O(3) quantum rotors on the square–octagon lattice

Each site of the infinite square–octagon lattice (the 4.8.8 tiling, whose squares are joined by link bonds) has a unit vector n with 3 components, whose squared angular momentum L² has levels l(l + 1). A site has 2 square bonds and 1 link bond.
H = ½ Σ L_i² − (3/2) Σ_square n_i·n_j − (3/8) Σ_link n_i·n_j.
Bound the ground-state energy per site, e.

Bounds are rounded outwards (lower ones down, upper ones up). Gaps come from the printed bounds.

Write the coupling as −(27/16)n·γn, where the matrix γ has 4/9 on square bonds and 1/9 on link bonds. Then −1 ≤ γ ≤ 1, and dropping L² gives e ≥ −27/16. Next give each bond the share |γ_ij| of its ends' kinetic energy. Its ground state is rotation invariant, and there it is |γ_ij| times the pendulum L² − (27/8) cos θ, with cos θ = n_i·n_j, which is tridiagonal on the zonal harmonics C_l, since cos θ C_l = ((l + 1)C_(l+1) + l C_(l−1))/(2l + 1). Its off-diagonal entries are negative, so putting any positive numbers in place of the C_l bounds it by the least ratio of a row's value to its C_l. Successive ratios C_l/C_(l−1) = 0.39, 0.191, 0.11, 0.0772, 1, 1, … give at least −1.317. The shares add up to ½ per site, so e ≥ −0.659.

Completing a square gives L_i² ≥ div F_i − F_i² for any tangent field F_i. For a matrix B = b(γ), let F_i be the part of (Bn)_i tangent to the sphere, and s = n_i·(Bn)_i. Then L_i² ≥ 2(B_ii − s) + s² − (Bn)_i², and s² − 2s ≥ −1. What is left of H is a quadratic form in unit vectors, which its extreme eigenvalue bounds, so
e ≥ tr b − 1/2 − ½ max(b² + (27/8)γ),
with the trace taken per site and the maximum over −1 ≤ γ ≤ 1. Closed walks, with steps u = 4/9 and v = 1/9, give tr γ² = 2u² + v² = 11/27, tr γ⁴ = 8u⁴ + 8u²v² + v⁴ = 2177/6561 and tr γ⁶ = 32u⁶ + 60u⁴v² + 18u²v⁴ + v⁶ ≈ 0.276, while tr γ = tr γ³ = tr γ⁵ = 0.
b = 1.65 − 1.02γ has tr b = 1.65 and b² + (27/8)γ = 2.7225 + 0.009γ + 1.0404γ² ≤ 3.772, so e ≥ −0.736.
b = 1.85 − 1.06γ − 0.36γ² has tr b ≈ 1.70333 and b² + (27/8)γ = 3.4225 − 0.547γ − 0.2084γ² + 0.7632γ³ + 0.1296γ⁴ ≤ 3.563, so e ≥ −0.579.
b = 1.868 − 0.903γ − 0.389γ² − 0.238γ³ has tr b ≈ 1.70952 and b² + (27/8)γ = 3.489424 + 0.001392γ − 0.637895γ² − 0.186634γ³ + 0.581149γ⁴ + 0.185164γ⁵ + 0.056644γ⁶ ≤ 3.4895, so e ≥ −0.536.
The spherical model's b = √(3.375 − (27/8)γ) has tr b ≥ 1.6904 by Gauss quadrature, so e ≥ −0.498, which is the spin-wave energy less 1/2, but for rounding and the error of that quadrature.

From above, independent rotors with |ψ|² = exp(κ cos θ) have ⟨cos θ⟩ = m(κ) = coth κ − 1/κ and energy ¼κm − (27/16)m². At κ = 2.9, m = 0.6612 and e ≤ −0.258. Let h = (27/8)γn. The Jastrow state |ψ|² = exp(½β Σ n·h) has, by parts, the energy (¼β − ½)⟨n·h⟩. Take β = 0.72. Given the neighbours, n·h has the mean |h|m(β|h|). As m(x)/x falls, |h| ≤ 27/8, and ⟨h²⟩ ≥ 297/64 by Griffiths' inequality, ⟨n·h⟩ ≥ (11/8)m(2.43) ≥ 0.8306, and e ≤ −0.265. Let |ψ|² be the distribution of the directions of Gaussian vectors, each component with covariance R = (27/8 + 0.11 − (27/8)γ)^(−1/2). Their correlation ρ ≥ 0.3912 and 0.1314 across bonds gives ⟨n_i·n_j⟩ = (8/(3π))ρ ₂F₁(½, ½; 5/2; ρ²) ≥ 0.3374 and 0.1117. The kinetic energy is ⅛ of the Fisher information under rotations, which forgetting the lengths can't raise. So it is at most ¾(R_ii (R⁻¹)_ii − 1) ≤ 0.2489, and e ≤ 0.2489 − 3/2 × 0.3374 − 3/16 × 0.1117 ≤ −0.278.

The table collects the lower bounds, by the degree of b. Gaps to −0.278 are relative to the best trial state's |e|, 0.278.
method | e ≥ | gap | seconds
single bonds | −0.659 | 137% | –
degree 1 | −0.736 | 165% | 0.004
degree 2 | −0.579 | 108% | 0.008
degree 3 | −0.536 | 93% | 0.01
degree 5 | −0.521 | 87% | 0.02
degree 8 | −0.502 | 81% | 0.1
square root | −0.498 | 79% | 0.1
So −0.498 ≤ e ≤ −0.278. Second-order perturbation theory gives −(9/4 + 1/2 × 9/64)/6 ≈ −0.387, which isn't excluded. Spin waves give −27/16 + 1.691 ≈ 0.004, above a trial state.

With N components, the coupling scaled as N(N − 1), and the better lower bound's gap relative to the size of the upper bound:
N | factor | e ≥ (bonds) | e ≥ (square root) | e ≤ | state | gap
2 | 1/3 | −0.229 | −0.200 | −0.099 | product | 102%
5 | 10/3 | −2.13 | −1.46 | −1.03 | Gaussian | 42%
9 | 12 | −7.46 | −4.83 | −4.02 | Gaussian | 20%
16 | 40 | −24.55 | −15.42 | −13.94 | Gaussian | 11%
32 | 496/3 | −100.62 | −62.07 | −59.06 | Gaussian | 5.1%